Can H₈⁷⁺ as a centred heptagon hold together at any size?

Nucleus 1 (charge 1) is at (0,0,0); nuclei 2–8 (charge 1) are at height z = 0, a from the z axis, at azimuths 0°, 360/7°, …, 2160/7°. They are held fixed. An electron in ℝ³, at distances r₁, …, r₈ from them, has H = −½Δ − 1/r₁ − … − 1/r₈ in atomic units. Does its ground energy E(a), plus the nuclear repulsion, ever fall below hydrogen's −0.5? If the charges are multiplied by t, below which t* does some size fall under the scaled atom's −0.5t²?

Bounds are rounded outwards (lower ones down, upper ones up), with coefficients of −1/a² rounded up and sizes after "up to" rounded down. The gap comes from the printed bounds.

The point group D₇h makes the sites within {2–8} equivalent. The repulsion is u/a with u = 7/0.868 + 7/1 + 7/1.56 + 7/1.95, which with exact distances is between 23.1 and 23.2. So H₈⁷⁺ can be bound only where B = a(−0.5 − E) exceeds u.

Large a. For any vector field F, ‖∇ψ + Fψ‖² ≥ 0 shows that E is above the least value of W = potential + ½div F − ½F². Take F radial, of size Z(1 − r²/(0.43a)²), within 0.43a of each nucleus Z, and zero elsewhere. There the other charges Z′, at distances xa, attract by at most Φ/a + Gr/a², with Φ = Σ Z′/x and G = Σ Z′/(x(x − 0.43)). So W ≥ −Z²/2 − Φ/a − Gr/a² + (Z²r²/2 − 2Zr)/(0.43a)². Minimizing over r leaves −Z²/2 − Φ/a − (2 + 0.1849G/Z)²/(0.3698a²). Outside, W is harmonic, and it jumps up on leaving a sphere, so it is no lower. With exact distances and Φ and G rounded up, E is above the least of these:
site 1: Φ = 7/1 ≈ 7 and G = 7/(1×0.57) ≈ 12.29, giving −0.5 − 7/a − 49.4/a²;
site 2: Φ = 2/0.868 + 1/1 + 2/1.56 + 2/1.95 ≈ 5.61 and G = 2/(0.868×0.438) + 1/(1×0.57) + 2/(1.56×1.13) + 2/(1.95×1.52) ≈ 8.83, giving −0.5 − 5.61/a − 35.7/a².

Small a. E rises with a (Lieb–Simon) from the united atom's −32, so B ≤ u up to a = 23.1/31.5 ≥ 0.73. Birman–Schwinger floors carry that on. They keep 2 shells of Sturmians a site, and overstate the attraction by giving all later shells the next one's strength, 1/3:
E(0.73) ≥ −9.17 covers a ≤ 23.1/8.67, so up to 2.6.
E(2.6) ≥ −5.59 covers a ≤ 23.1/5.09, so up to 4.5.
From 4.5 on, the large-a formula gives B ≤ 18.0 ≤ 23.1. So no size of this H₈⁷⁺ is bound. With 1 shell the steps only get to 2.3. It takes 2 steps with 2 shells (20 ms) and 2 steps with 3 shells (30 ms).

Charges times t, at size a/t, have t² times the energy and t³ times the repulsion, so t* = sup B/u. (Below it the cluster beats one atom and bare nuclei, though it may still break up in other ways.) The floors below use 20 shells, or where starred Neumann bracketing with a sphere around each nucleus. Between rows E rises, and a²E lies above its chord, being a minimum of functions linear in a. That gives a ceiling on B throughout the stretch from the row before. The last column, from Gaussians, is uncertified.
a | E ≥ | B ≤ | B ≤, throughout | B ≈
0.6 | −10.13 | 5.78 | 6.08 | 5.77
1.2 | −6.057 | 6.67 | 6.67 | 6.67
1.8 | −4.376 | 6.98 | 6.98 | 6.97
2.4 | −3.453 | 7.09 | 7.09 | 7.08
3 | −2.871 | 7.12 | 7.12 | 7.11
3.6 | −2.473 | 7.11 | 7.13 | 7.09
4.8 | −1.971 | 7.07 | 7.13 | 7.05
6 | −1.674 | 7.05 | 7.09 | 7.02
7.2 | −1.480 | 7.06 | 7.08 | 7.01
9.6 | −1.244 | 7.15 | 7.20 | 7.00
12 | −1.108 | 7.30 | 7.32 | 7.00
14.4 | −1.024 | 7.55 | 7.55 | 7.00
18 | −0.9499 | 8.10 | 8.10 | 7.00
24 | −0.8755* | 9.02 | 9.02 | 7.00
30 | −0.7871* | 8.62 | 9.04 | 7.00
Beyond 30, the large-a formula gives B ≤ 8.65. At a = 3 a Sturmian trial function has E ≤ −2.868, so B reaches 7.1. The ceiling 9.04 comes from 24 ≤ a ≤ 30, where B is really about 7.00, so most of the slack there is in the floors. So 7.1/23.2 ≤ t* ≤ 9.04/23.1, or t* is in [0.306, 0.392], a gap of 28% of the lower end.